Delsarte–Yudin bounds for 56 particles on the sphere S⁴ with the Gaussian core exp(−5r²)

N = 56 classical particles lie on the unit sphere in ℝ⁵, and r is the chord between two. The energy E sums exp(−5r²) over all 1540 pairs, and E₀ is its minimum.

Bounds are rounded outwards (lower ones down, upper ones up). Gaps come from the printed bounds.

With t = x·y = 1 − r²/2, a pair has f(t) = exp(10t − 10). The zonal polynomials of S⁴ are P₁ = t, P₂ = (5t² − 1)/4, P₃ = (7t³ − 3t)/4, P₄ = (21t⁴ − 14t² + 1)/8, P₅ = (33t⁵ − 30t³ + 5t)/8, P₆ = (429t⁶ − 495t⁴ + 135t² − 5)/64, P₇ = (715t⁷ − 1001t⁵ + 385t³ − 35t)/64, … By the addition theorem, each structure factor S_k = 1 + (1/28) Σ_pairs P_k(t) is a sum of squares. For h = Σ c_k P_k,
E = 1568 c₀ − 28 h(1) + Σ_pairs (f − h) + 28 Σ_(k≥1) c_k S_k,
so E₀ ≥ 1568 c₀ − 28 h(1) if h ≤ f and c₁, c₂, … ≥ 0.

Where should h touch f? The uniform moments are ⟨t^j⟩ = 0, 1/5, 0, 3/35, 0, 1/21, 0, … If S₁ to S_m vanished, a particle's 55 partners would have Σ t^j = 56⟨t^j⟩ − 1 = −1, 51/5, −1, 19/5, −1, 5/3, −1, … up to j = m. Rule m, the Gauss or Radau quadrature for these sums, puts w partners at each root t of a polynomial. As f's derivatives are nonnegative, its Hermite interpolant there is an h ≤ f. Each has c_k ≥ 0, and proves E₀ ≥ 28 Σ w f. The last column is the rule's own 1 + Σ w P_(m+1)(t), which no real configuration can make negative. All entries are calculated from the unrounded t and w.
m | polynomial | t (w) | f(t) | lower bound | S_(m+1)
1 | 55t + 1 | −0.018 (55) | 3.785×10⁻⁵ | 0.05 | −13
2 | (t + 1)(135t − 23) | −1 (8.86), 0.170 (46.14) | 2.061×10⁻⁹, 0.0002494 | 0.32 | −13
3 | 125t² + 10t − 23 | −0.471 (26.11), 0.391 (28.89) | 4.096×10⁻⁷, 0.002261 | 1.82 | −4.8
4 | (t + 1)(161t² − 26t − 23) | −1 (2.46), −0.306 (29.87), 0.467 (22.67) | 2.061×10⁻⁹, 2.134×10⁻⁶, 0.004856 | 3.08 | −4.3
5 | 126t³ + 35t² − 44t − 5 | −0.697 (10.38), −0.108 (27.22), 0.527 (17.4) | 4.263×10⁻⁸, 1.542×10⁻⁵, 0.008850 | 4.323 | −0.68
6 | (t + 1)(39t³ + 7t² − 13t − 1) | −1 (0.48), −0.639 (11.76), −0.075 (26.02), 0.534 (16.74) | 2.061×10⁻⁹, 7.650×10⁻⁸, 2.141×10⁻⁵, 0.009491 | 4.464 | 2.4
At m = 7, 9t⁴ + 30t³ + 4t² − 10t − 1 has a root outside (−1, 1). Rule 6 has S₈ = 4.2, S₉ = −1.4, S₁₀ = −0.027, S₁₁ = 1.2, S₁₂ = 1.5.

For an explicit h of degree 6, round the nodes to −1, −0.65, −0.65, −0.1, −0.1, 0.55, 0.55 (doubled where h is tangent). Calculated unrounded and shown to 6 decimals (or to one digit where that would give 0), f's divided differences are
order 0: 2×10⁻⁹, 7×10⁻⁸, 7×10⁻⁸, 0.000017, 0.000017, 0.011109, 0.011109
order 1: 2×10⁻⁷, 0.000001, 0.00003, 0.000167, 0.017065, 0.11109
order 2: 0.000001, 0.000054, 0.000249, 0.025997, 0.144654
order 3: 0.000058, 0.000354, 0.021457, 0.182549
order 4: 0.000329, 0.017585, 0.134243
order 5: 0.011133, 0.097215
order 6: 0.055537
h = 2×10⁻⁹ + (2×10⁻⁷)(t + 1) + 0.000001(t + 1)(t + 0.65) + 0.000058(t + 1)(t + 0.65)² + 0.000329(t + 1)(t + 0.65)²(t + 0.1) + 0.011133(t + 1)(t + 0.65)²(t + 0.1)² + 0.055537(t + 1)(t + 0.65)²(t + 0.1)²(t − 0.55)
= −0.000042 − 0.001442t − 0.008908t² + 0.002161t³ + 0.073563t⁴ + 0.119429t⁵ + 0.055537t⁶
= 0.007126 + 0.02792 P₁ + 0.052302 P₂ + 0.063276 P₃ + 0.052436 P₄ + 0.028953 P₅ + 0.008285 P₆.
Here f − h = (t + 1)(t + 0.65)²(t + 0.1)²(t − 0.55)² f⁽⁷⁾(ξ)/5040 ≥ 0, h(1) = 0.240298 and E₀ ≥ 4.44.

Rule 6 violates S₉ ≥ 0. Linear programs go further, with h ≤ f proved in interval arithmetic.
degree | k > 6 held at S_k ≈ 0 | nearest shells t (w) with w ≥ 0.01, uncertified | lower bound | next S_k ≤ −0.002 (k ≤ 22) | seconds
9 | 9 | −0.582 (10.9), −0.064 (25.23), 0.536 (16.6) | 4.486 | S₁₀ = −1.2 | 0.08
10 | 9, 10 | −0.4 (8.41), −0.038 (22.55), 0.538 (16.38) | 4.516 | S₁₇ = −0.19 | 0.08
17 | 9, 10, 17 | −0.373 (7.42), −0.035 (22.23), 0.538 (16.37) | 4.517 | – | 0.1

The best of 1000 numerical descents has, numerically, 13 kinds of site, with t from −0.921 to 0.635. Its verified energy gives 4.517 ≤ E₀ ≤ 4.827. Relative to the upper bound, the gap is 99% at degree 1, 93% at 2, 62% at 3, 36% at 4, 10% at 5, 7.5% at 6, 7.1% at 9, 6.4% at 10 and 6.4% at 17.

Of the remaining gap of 0.310, Σ (f − h) supplies 52.8% (all shares are uncertified, and from unrounded values). Here the trial's pairs are assigned to the relaxed optimum's nearest shell in t:
r | partners, relaxed | partners, trial | share of gap
0.962 | 16.4 | 16.36 | 40.8%
1.439 | 22.2 | 21.64 | 10.8%
1.657 | 7.42 | 8.04 | 0.2%
1.747 | 1.61 | 1.61 | under 0.1%
1.858 | 7.21 | 7.14 | 0.5%
1.998 | 0.17 | 0.21 | 0.5%
The S_k supply 47.2%, with 3.5% from those that the next table leaves out. Forbidding P_k at degree 17 adds the last column to the relative gap. A 0 means zero within the solvers' tolerance.
k | c_k | relaxed S_k | trial S_k | share of gap | loss
1 | 0.0272 | 0 | 4.7×10⁻⁵ | under 0.1% | 94%
2 | 0.0504 | 0 | 0.0014 | 0.6% | 90%
4 | 0.0502 | 0 | 0.0042 | 1.9% | 53%
5 | 0.0282 | 0 | 0.036 | 9.3% | 25%
6 | 0.00851 | 0 | 0.25 | 19.5% | 1.1%
7 | 0 | 2.9 | 2.9 | 0% | 0
8 | 0 | 2.8 | 1.8 | 0% | 0
9 | 0.00135 | 0 | 0.33 | 4.0% | 0.87%
10 | 0.00134 | 0 | 0.69 | 8.4% | 0.63%

No slack term can exceed the gap, so a ground state has every r ≥ 0.38 (by interval bounds on the last f − h; the trial's least is 0.854) and S₁ ≤ 0.310/(28c₁) ≤ 0.41, or |Σx| ≤ 4.8.